The shared proton in KrHKr⁺

In KrHKr⁺, let x be the part of the nuclei's displacement that changes sign when the proton moves from one Kr to the other, and y the accompanying part that does not, in mass-weighted units of 0.180 and 0.481 √u Å. In cm⁻¹, on the whole plane,

H = −519 ∂²/∂x² − 73 ∂²/∂y² + V(x) + 133(y − x²)², V = 395x² − 14.9x⁴ + 4.7x⁶.

The surface (with its sixth-order term set by hand, so that it rises far out) was fitted to CCSD(T)/def2-TZVPP energies near the valley, for |x| ≤ 1.25 (rms error 3 cm⁻¹); the rounded numbers define H. With other modes frozen and an approximate barrier, its splittings can be far from the molecule's. Bound the lowest levels that are even and odd in x, E₀ and E₁, and δ = E₁ − E₀. All claims are about this model, not about experiment.

Bounds, including intermediate ones and derived ones, are rounded outwards (lower ones down, upper ones up). Percentages and values of δ come from the printed numbers.

The valley y = x² has one minimum, at the centre. At each x, the motion in y is an oscillator with ground energy √(73·133) ≥ 98.534. Replacing it by that number lowers H (Brattsev and Epstein's form of the Born–Oppenheimer bound). The remaining −519 d²/dx² + V has certified levels above 450.914 and 1370.363, so E₀ and E₁ are at least 549.448 and 1468.897.

The same oscillator state, f(x)exp(−a(y − x²)²/2) with a = √(133/73), gives Born and Huang's upper bounds. Its dependence on x adds 2·519·ax² ≤ 1401.1x² to V, and the levels are at most 1062.163 and 2988.432. Holding the Gaussian at y = 0.46 instead turns V into 28.1428 + 272.64x² + 118.1x⁴ + 4.7x⁶, and gives 612.269 and 1731.227.

For a convergent lower bound, set aside 0.2 of the spring as a fixed oscillator:

133(y − x²)² = 26.6(y − 0.46)² + 106.4S² − (26.6/0.8)(x² − 0.46)², S = y − 0.46 − (x² − 0.46)/0.8.

V plus the negative term is about −55947.04 + 4139.59x² + (139.85 + 4.7x²)(x² − 20)². So H is two oscillators, with quanta 2931.5 and 88.132, plus squares. Bazley and Fox's S² ≥ SPS, with P the projector on products of N states in x, of one parity, and L in y, and the like for the other squares, leaves a finite matrix. The upper ends are Ritz values in (N + 2) × (L + 1) states. Past 8 × 6, each row is the tightest on E₀ of three sizes tried.

N × L | E₀ | E₁ | δ | time
3 × 2 | [−35176, 615] | [−32315, 1640] | [−32930, 36816] | 20 ms
4 × 3 | [−28907, 614] | [−26081, 1633] | [−26695, 30540] | 30 ms
6 × 4 | [−16764, 610] | [−13987, 1631] | [−14597, 18395] | 40 ms
8 × 6 | [−4939, 609] | [−2232, 1630] | [−2841, 6569] | 50 ms
11 × 8 | [608.27, 608.38] | [1628.85, 1628.98] | [1020.47, 1020.71] | 90 ms
11 × 14 | [608.35615, 608.35647] | [1628.95209, 1628.95235] | [1020.59562, 1020.59620] | 200 ms

This passes the adiabatic lower bound at 11 × 8. Relative to the zero-point energy 608, that bound is off by 9.7%, Born and Huang's by 75% and the fixed Gaussian's by 0.64%. For this model of KrHKr⁺, the best bounds above give 1020.59562 ≤ δ ≤ 1020.59620. Differences of one-sided bounds are not bounds: the valley alone gives δ ≈ 919.449 (too low), Born and Huang's state gives δ ≈ 1926.269 (too high) and the fixed Gaussian gives δ ≈ 1118.958 (too high).

Gaps and ratios use the printed bounds unless stated. Intermediate decimals and uncertified values are each rounded from full precision.